The best order of 5 unequal ions in a quartic well

5 classical particles move on the x axis: 3 of kind A (charge q = 1, trap energy 0.25x⁴), 1 of kind B (charge q = 6, trap energy 1.5x⁴) and 1 of kind C (charge q = 9, trap energy 2.25x⁴). A pair at distance r adds qq′/r. Find the order in the ground state, and enclose its energy E₀.

Bounds, including the cost of other orders, are rounded outwards (lower ones down, upper ones up), and the closest rival's energy down and its slack up. Percentages come from the printed bounds.

In a fixed order each pair energy is convex in x′ − x, so it lies above its tangent at trial positions, a constant force qq′/r². The particles then decouple. With G the net force on one from the others, minimizing qx⁴/4 − Gx gives E ≥ E_trial − Σ [qx⁴/4 − Gx + ¾(G⁴/q)^(1/3)] for that whole order. Take ABAAC at −2.091, −1.218, −0.304, 0.192, 1.305. For each later particle, a row gives the distance, the pair energy and the force on that particle.
A₁ | 0.873, 6.87285, 7.8727 | 1.787, 0.5596, 0.3131 | 2.283, 0.43802, 0.1919 | 3.396, 2.65018, 0.7804
B₂ | 0.914, 6.56455, 7.1822 | 1.41, 4.25532, 3.018 | 2.523, 21.40309, 8.4832
A₃ | 0.496, 2.01613, 4.0648 | 1.609, 5.59354, 3.4764
A₄ | 1.113, 8.08625, 7.2653
particle | G | qx³ | slack
A₁ | −9.1581 | −9.1424 | 9.3×10⁻⁶
B₂ | −10.8107 | −10.8416 | 1.8×10⁻⁵
A₃ | −0.0459 | −0.0281 | 0.00051
A₄ | 0.0094 | 0.0071 | 2.3×10⁻⁵
C₅ | 20.0053 | 20.002 | 1.2×10⁻⁷
The rows' pair energies sum to 10.52065 + 32.22296 + 7.60967 + 8.08625, and the trap adds 14.60861. The minimum for ABAAC is therefore in [73.0475, 73.0482].

trial for ABAAC | lower | upper | gap/E₀
equal spacing 0.8 from −2, matched to the equilibrium | 45 | 76 | 42%
equilibrium rounded to 0.1 | 72.74 | 73.07 | 0.45%
equilibrium rounded to 0.01 | 72.955 | 73.051 | 0.13%
equilibrium rounded to 0.001 | 73.04758 | 73.04814 | 0.00077%

The closest rival, BAAAC, taken at −1.506, −0.654, −0.207, 0.252, 1.322, has the unbalanced forces −0.021, 0.017, −0.027, 0.029, −0.026, so it can't go below its energy less its slack, 73.176 − 0.004 = 73.172. Certifying all 10 orders (up to reflection) at their equilibria, in interval arithmetic, took under 0.01 s.
rank | order | spacings | E, at least
1 | ABAAC | 0.87, 0.91, 0.50, 1.11 | 73.04812
2 | BAAAC | 0.85, 0.45, 0.46, 1.07 | 73.176
3 | ACAAB | 1.04, 1.14, 0.49, 0.90 | 73.681
4 | ABACA | 0.89, 1.00, 1.22, 1.05 | 73.851
5 | AABAC | 0.44, 0.82, 1.01, 1.18 | 74.006
6 | AABCA | 0.44, 0.83, 1.87, 1.06 | 75.28
7 | AACAB | 0.44, 0.98, 1.22, 0.98 | 75.34
8 | AAABC | 0.42, 0.40, 0.82, 1.83 | 75.70
9 | AACBA | 0.45, 0.99, 1.87, 0.90 | 75.98
10 | AAACB | 0.42, 0.41, 1.00, 1.80 | 77.52
The first equilibrium's energy is at most 73.04813. So 73.04812 ≤ E₀ ≤ 73.04813, and the ground state is ABAAC. Any inequivalent order costs at least 0.12 more, about 0.16% of E₀.